A wire network of eight cells at flux 1/4 per square

1 2 3 ·
4 5 5 ·
6 7 7 8

Equal digits mark the unit squares of one cell, and thin wires follow the cells' outlines. With f = 1/4 flux quanta per square, bound the lowest eigenvalue λ of (−i d/ds − a)², where a is the vector potential along a wire and junctions are Kirchhoff. In a superconductor, λ sets the Little–Parks shift of Tc.

Bounds are rounded outwards (lower ones down, upper ones up). Percentages come from the printed bounds.

From the picture's lower left corner, the junctions are at A(1, 3), B(2, 3), C(0, 2), D(1, 2), E(2, 2), F(3, 2), G(0, 1), H(1, 1), I(3, 1), J(1, 0), K(3, 0). A ring of length P whose flux is δ from an integer costs at least (2πδ/P)². Share out each wire's kinetic energy among rings:

cells enclosed | wires | P | flux | level | share | share×level ≥
1 | AC AD CD | 4 | 1/4 | π²/64 | 1/5 | 0.030
3 | BE BF EF | 4 | 1/4 | π²/64 | 1/5 | 0.030
5 | DE DH EF FI HI | 6 | 1/2 | π²/36 | 1/5 | 0.054
6 | GH GJ HJ | 4 | 1/4 | π²/64 | 1/5 | 0.030
7 | HI HJ IK JK | 6 | 1/2 | π²/36 | 2/5 | 0.109
8 | IK IK′ | 4 | 1/4 | π²/64 | 3/5 | 0.092
1, 2 | AB AC BE CD DE | 6 | 1/2 | π²/36 | 3/10 | 0.082
1, 4 | AC AD CG DH GH | 6 | 1/2 | π²/36 | 1/10 | 0.027
2, 3 | AB AD BF DE EF | 6 | 1/2 | π²/36 | 1/5 | 0.054
4, 6 | CD CG DH GJ HJ | 6 | 1/2 | π²/36 | 3/10 | 0.082
2, 5, 7, 8 | AB AD BE DH EF FI HJ IK′ JK | 12 | 3/2 | π²/144 | 1/10 | 0.006
5, 6, 7, 8 | DE DH EF FI GH GJ IK′ JK | 12 | 3/2 | π²/144 | 3/10 | 0.020
1, 2, 3, 4, 5 | AB AC BF CG FI GH HI | 10 | 3/2 | π²/100 | 2/5 | 0.039

No wire's shares may exceed 1 in all, and each wire collects share×level from every ring through it. The phase θ is for later.

wire | cells beside it | ℓ | θ = 2πf∫x dy | share used | cost per probability
AB | 2 | 1 | 0 | 1 | 0.082 + 0.054 + 0.006 + 0.039 = 0.181
AC | 1 | 2 | 0 | 1 | 0.030 + 0.082 + 0.027 + 0.039 = 0.178
AD | 1, 2 | 1 | −π/2 | 3/5 | 0.030 + 0.027 + 0.054 + 0.006 = 0.117
BE | 2, 3 | 1 | −π | 3/5 | 0.030 + 0.082 + 0.006 = 0.118
BF | 3 | 2 | −3π/2 | 4/5 | 0.030 + 0.054 + 0.039 = 0.123
CD | 1, 4 | 1 | 0 | 4/5 | 0.030 + 0.082 + 0.082 = 0.194
CG | 4 | 1 | 0 | 4/5 | 0.027 + 0.082 + 0.039 = 0.148
DE | 2, 5 | 1 | 0 | 1 | 0.054 + 0.082 + 0.054 + 0.020 = 0.210
DH | 4, 5 | 1 | −π/2 | 1 | 0.054 + 0.027 + 0.082 + 0.006 + 0.020 = 0.189
EF | 3, 5 | 1 | 0 | 1 | 0.030 + 0.054 + 0.054 + 0.006 + 0.020 = 0.164
FI | 5 | 1 | −3π/2 | 1 | 0.054 + 0.006 + 0.020 + 0.039 = 0.119
GH | 4, 6 | 1 | 0 | 1 | 0.030 + 0.027 + 0.020 + 0.039 = 0.116
GJ | 6 | 2 | 0 | 4/5 | 0.030 + 0.082 + 0.020 = 0.132
HI | 5, 7 | 2 | 0 | 1 | 0.054 + 0.109 + 0.039 = 0.202
HJ | 6, 7 | 1 | −π/2 | 1 | 0.030 + 0.109 + 0.082 + 0.006 = 0.227
IK | 7, 8 | 1 | −3π/2 | 1 | 0.109 + 0.092 = 0.201
IK′ | 8 | 3 | −2π | 1 | 0.092 + 0.006 + 0.020 = 0.118
JK | 7 | 2 | 0 | 4/5 | 0.109 + 0.006 + 0.020 = 0.135

The cheapest wire bounds the whole, so λ ≥ 0.116, set by GH. From above, London's trial state has constant modulus. If its phase winds (0, 0, 0, 0, 1, 0, 1, 0) times around the cells, its loop currents 2πj obey Kirchhoff's equations, with lengths as resistances and winding − flux as the source:

4j₁ − j₂ − j₄ = −1/4
−j₁ + 4j₂ − j₃ − j₅ = −1/4
−j₂ + 4j₃ − j₅ = −1/4
−j₁ + 4j₄ − j₅ − j₆ = −1/4
−j₂ − j₃ − j₄ + 6j₅ − 2j₇ = 1 − 1/2
−j₄ + 4j₆ − j₇ = −1/4
−2j₅ − j₆ + 6j₇ − j₈ = 1 − 1/2
−j₇ + 4j₈ = −1/4

Thus j ≈ (−0.1056, −0.0868, −0.0657, −0.0857, 0.0740, −0.0611, 0.0912, −0.0397), and Σj×(right side) ≈ 0.1938. Times 4π², over the total length 25, this gives λ ≤ 0.3061. The windings (0, 0, 0, 0, 1, 0, 0, 0) give the next-lowest value, 0.3604.

Solving on each wire gives an exact count. The levels below k² number Σ⌊kℓ/π⌋ plus the negative pivots of the Hermitian matrix with diagonal Σ cot kℓ and off-diagonals −Σexp(iθ)/sin kℓ.

Here every kℓ is below π, so only the pivots count.

k | pivots, A to K | count
0.4885 | 4.44, 3.42, 4.01, 4.92, 3.42, 2.66, 2.97, 3.80, 2.53, 1.51, 0.00092 | 0
0.4886 | 4.44, 3.41, 4.01, 4.92, 3.42, 2.66, 2.97, 3.80, 2.53, 1.51, −0.00099 | 1

The count gives 0.238632 ≤ λ ≤ 0.238730. The rings reach 49% of that upper bound, and London's exceeds it by 28%.

The three methods at this and other fields:

flux f | rings' bound, best shares | λ | London's bound | windings
1/20 | 0.0162 | 0.0312 to 0.0313 | 0.0317 | (0, 0, 0, 0, 0, 0, 0, 0)
1/10 | 0.0551 | 0.118 to 0.119 | 0.127 | (0, 0, 0, 0, 0, 0, 0, 0)
1/5 | 0.0883 | 0.209 to 0.210 | 0.238 | (0, 0, 0, 0, 1, 0, 0, 0)
1/4 | 0.123 | 0.238632 to 0.238730 | 0.307 | (0, 0, 0, 0, 1, 0, 1, 0)
3/10 | 0.110 | 0.255 to 0.256 | 0.356 | (0, 0, 0, 0, 1, 0, 1, 0)
2/5 | 0.0779 | 0.306 to 0.307 | 0.460 | (1, 0, 0, 0, 1, 0, 1, 0)
1/2 | 0.126 | 0.333 to 0.334 | 0.457 | (0, 1, 0, 1, 1, 0, 1, 1)